Casimir bounds for Fe₁₄ as a 14-site fragment of the simple cubic lattice

All 14 sites are Fe³⁺ (s = 5/2). H = Σ J Sᵢ·Sⱼ over 23 bonds (model values, cm⁻¹):
J = 60 on 1–3, 2–4, 3–4, 3–9, 4–10, 5–11, 6–12, 11–12, 11–13, 12–14
J = 20 on 1–2, 1–7, 2–8, 5–6, 5–7, 6–8, 7–8, 7–9, 7–13, 8–10, 8–14, 9–10, 13–14
Bound E₀, the lowest of its 7.8×10¹⁰ energies, by splitting H into solvable pieces.

Bounds, including those in the coupled state's steps, are rounded outwards (lower ones down, upper ones up). Gaps, the slack and its shares come from the printed numbers.

If H is a sum of pieces, E₀ is at least the sum of their lowest eigenvalues. S(A) sums the spins on the sites A, so S(A)² = Σ s(s+1) + 2Σ Sᵢ·Sⱼ. Two such spins of sizes a and b, coupled to c (written a ⊗ b → c), have S(A)·S(B) = [c(c+1) − a(a+1) − b(b+1)]/2. Images are under the 16 symmetries generated by (5 13)(6 14), (1 2)(3 4)(5 6)(7 8)(9 10)(11 12)(13 14) and (1 5)(2 6)(3 11)(4 12)(9 13)(10 14).

Minimizing each bond, E₀ ≥ −13×20×(5/2)×(5/2 + 1) − 10×60×(5/2)×(5/2 + 1) = −7525. That would need S₇·S(1,5,8,9,13) = −5×8.75 = −43.75, below its minimum −33.75.

A star is a site with some of its neighbours. A linear program shares the couplings among stars:
  10 S₇·S(1,5,8,9,13) ≥ −10×(5/2)×(25/2 + 1) = −337.5; likewise S₈·S(2,6,7,10,14)
  10 S₁·S(2,3,7) ≥ −10×(5/2)×(15/2 + 1) = −212.5 [8 images]
  30 S₃·S(1,4,9) ≥ −30×(5/2)×(15/2 + 1) = −637.5; likewise S₄·S(2,3,10), S₁₁·S(5,12,13) and S₁₂·S(6,11,14)
  20 S₃·S(1,9) ≥ −20×(5/2)×(5 + 1) = −300; likewise S₄·S(2,10), S₁₁·S(5,13) and S₁₂·S(6,14)
Pairs in several pieces get their full J: 2×10 = 20 on 1–2, 1–7, 7–8; 30 + 20 + 10 = 60 on 1–3; 2×30 = 60 on 3–4 (and pairs equivalent by symmetry). So E₀ ≥ −2×337.5 − 8×212.5 − 4×637.5 − 4×300 = −6125. Bicliques such as S(1,4)·S(2,3) gain nothing.

Any state's mean energy bounds E₀ from above. A collinear state with 2, 3, 6, 7, 10, 11, 14 down satisfies every bond and gives −10×375 − 13×125 = −5375. In a coupled state Sᵢ acts as gᵢS(A) (projection theorem), with g = 1 at first. Joining A to B adds the energy K times the product S(A)·S(B), where K = Σ J gᵢgⱼ over the bonds between them:
  Align S(1,4,9) to 15/2: g = 1/3.
  Align S(2,10) to 5: g = 1/2.
  Align S(5,12,13) to 15/2: g = 1/3.
  Align S(6,7,14) to 15/2: g = 1/3.
  S(1,4,9) with S₃, 15/2 ⊗ 5/2 → 5: product (30 − 63.75 − 8.75)/2 = −21.25, K = 3×60×(1/3) = 60, energy −1275; g scales by (63.75 − 21.25)/30 = 17/12 and −5/12.
  S(5,12,13) with S₁₁, 15/2 ⊗ 5/2 → 5: product (30 − 63.75 − 8.75)/2 = −21.25, K = 3×60×(1/3) = 60, energy −1275; g scales by (63.75 − 21.25)/30 = 17/12 and −5/12.
  S(5,11,12,13) with S(6,7,14), 5 ⊗ 15/2 → 5/2: product (8.75 − 30 − 63.75)/2 = −42.5, K = 4×20×(1/3)×(17/36) + 2×60×(1/3)×(17/36) = 850/27, energy −36125/27; g scales by (30 − 42.5)/8.75 = −10/7 and 17/7.
  S(2,10) with S(5,6,7,11,12,13,14), 5 ⊗ 5/2 → 15/2: product (63.75 − 30 − 8.75)/2 = 12.5, K = 0, energy 0; g scales by (30 + 12.5)/63.75 = 2/3 and 1/3.
  S(1,3,4,9) with S₈, 5 ⊗ 5/2 → 15/2: product (63.75 − 30 − 8.75)/2 = 12.5, K = 0, energy 0; g scales by (30 + 12.5)/63.75 = 2/3 and 1/3.
  S(1,3,4,8,9) with S(2,5,6,7,10…14), 15/2 ⊗ 15/2 → 0: product (0 − 63.75 − 63.75)/2 = −63.75, K = 2×20×(17/54)×(1/3) + 2×20×(17/63)×(17/54) + 2×60×(17/54)×(1/3) + 2×20×(1/3)×(1/3) + 3×20×(17/63)×(1/3) > 30.0293, energy < −1914.36.
So E₀ ≤ −2×1275 − 36125/27 − 1914.36 < −5802.3, with S = 0.

method | certified E₀ | relative gap to −5956.7
23 bonds | ≥ −7525.0 | 26%
+ 100 stars | ≥ −6125.0 | 2.8%
+ 12 bicliques | ≥ −6125.0 | 2.8%
+ mixtures of S(A)², S(B)², S(A)·S(B) on pairs, ≤ 6 connected sites, stars or bicliques (0.3 s) | ≥ −6125.0 | 2.8%
SDP, ⟨O†O⟩ ≥ 0 for O linear in the spins (17 moments, <0.1 s) | ≥ −7525.1 | 26%
SDP, O quadratic (475 moments, 0.8 s) | ≥ −5962.7 | 0.10%
collinear | ≤ −5375.0 | 9.8%
coupled | ≤ −5802.3 | 2.6%
matrix-product state (80 multiplets kept, S = 0, 3 s) | ≤ −5956.7 | 0

Uncertified ⟨Sᵢ·Sⱼ⟩, averaged over images, in the matrix-product state (coupled state in brackets): −6.80 (−6.69) on 1–2, −7.16 (−6.89) on 1–3, −6.53 (−6.23) on 1–7, −6.65 (−7.08) on 3–4, −6.59 (−5.73) on 7–8. The last split's slack, −5956.7 + 6125 = 168.3, divides among its pieces by how far their means in that state (from unrounded correlations) exceed their minima:
piece | mean | minimum | share with images
10 S₁·S(2,3,7) | −204.9 | −212.5 | 36%
20 S₃·S(1,9) | −286.4 | −300 | 32%
30 S₃·S(1,4,9) | −629.3 | −637.5 | 19%
10 S₇·S(1,5,8,9,13) | −327.2 | −337.5 | 12%
Rounding makes the shares total 99%.